Two electrons on a sphere around a magnetic monopole, between two solvable couplings

Two electrons on a sphere that is pierced evenly by four flux quanta have H = ½(π₁² + π₂²) + V, with V = 20/r along the chord r, for unit radius. For a radius of 20 bohr the energy is E/400 hartree. The π are kinetic momenta, every Landau level is kept, and there is no Zeeman term. E is the lowest level with total angular momentum 0, whose states are spatially symmetric.

Bounds are rounded outwards (lower ones down, upper ones up), and λ's fraction of the way between the solvable couplings is rounded down. Relative errors come from the printed numbers.

Write the state as f(r) times the free state in the lowest Landau level. On f, H = 2 + K + V, and means ⟨…⟩ have the weight r⁹ on [0, 2]. Here Krᵏ = ¼k(k + 10) rᵏ − k(k + 8) rᵏ⁻². With V = λ/r and ε = E − 2, f = Σcₖrᵏ needs k(k + 8)cₖ = λcₖ₋₁ + [¼(k − 2)(k + 8) − ε]cₖ₋₂, with c₀ = 1.

To end at degree 3 the series needs ε = 39/4, and then c₁ = (1/9)λ, c₂ = −39/80 + (1/180)λ², c₃ = −(911/23760)λ + (1/5940)λ³ and c₄ = 39/1024 − (703/570240)λ² + (1/285120)λ⁴. The largest zero of c₄, λ² = 703/4 + √20029, λ ≈ 17.81218, gives the nodeless ground state f ≈ 1 + 1.979r + 1.275r² + 0.2685r³.

To end at degree 4 the series needs ε = 14, and then c₁ = (1/9)λ, c₂ = −7/10 + (1/180)λ², c₃ = −(13/220)λ + (1/5940)λ³, c₄ = 7/60 − (41/19008)λ² + (1/285120)λ⁴ and c₅ = (971/171600)λ − (7/158400)λ³ + (1/18532800)λ⁵. The largest zero of c₅, λ² = 819/2 + √(251289/4), λ ≈ 25.69326, gives likewise f ≈ 1 + 2.855r + 2.967r² + 1.337r³ + 0.2212r⁴.

ε(λ) is concave, being a minimum of linear functions, and λ = 20 lies at least 0.27760 of the way from 17.81218 to 25.69326, so ε ≥ 39/4 + 0.27760 × 17/4 ≥ 10.9298. The two exact states, used as trial states, give the tangents 39/4 + 2.18782 × 0.541187 ≤ 10.9341 and 14 − 5.69326 × 0.537511 ≤ 10.9399, whose slopes are their means of 1/r.

At λ = 20 itself, take ε = 10.86, the best from a scan, and stop at degree 4, working with exact coefficients and rounding only for display:
f ≈ 1 + (20/9)r + 1.6792r² + 0.47158r³ + 0.026471r⁴
(K + V − 10.86)f ≈ 0.005973r³ + 0.08312r⁴.
Both are positive, so Barta gives ε ≥ 10.86.
With 11.24 and degree 3:
f ≈ 1 + (20/9)r + 1.6602r² + 0.43448r³
(K + V − 11.24)f ≈ −0.01000r² − 0.6474r³.
Their signs differ everywhere, so the mean energy is lower and ε ≤ 11.24.

⟨Krᵏ⟩ = 0 and ⟨r⟩ = 20/11 give ⟨r²⟩ = 10/3, ⟨r³⟩ = 80/13, ⟨r⁴⟩ = 80/7, ⟨r⁵⟩ = 64/3, ⟨r⁶⟩ = 40, ⟨r⁷⟩ = 1280/17 and ⟨r⁸⟩ = 1280/9. So Barta's unrounded f has ⟨f²⟩ ≈ 195.98, mean 10.86 + 0.0727868 and variance 0.000105. The series ends at degree 4 with one change of sign at λ ≈ 12.60, where the second level is therefore at least 14, and it rises with λ, so Temple subtracts 0.000105/(14 − 10.9327868).

Against the estimate ε ≈ 10.93277316 from 14 powers:
method | ε | relative error
chord | ≥ 10.9298 | 0.027%
series of degree 4 | ≥ 10.86 | 0.67%
Temple | ≥ 10.932752 | 0.00019%
better tangent | ≤ 10.9341 | 0.012%
series of degree 3 | ≤ 11.24 | 2.8%
mean of Barta's f | ≤ 10.932787 | 0.00013%
Hence 12.932752 ≤ E ≤ 12.932787.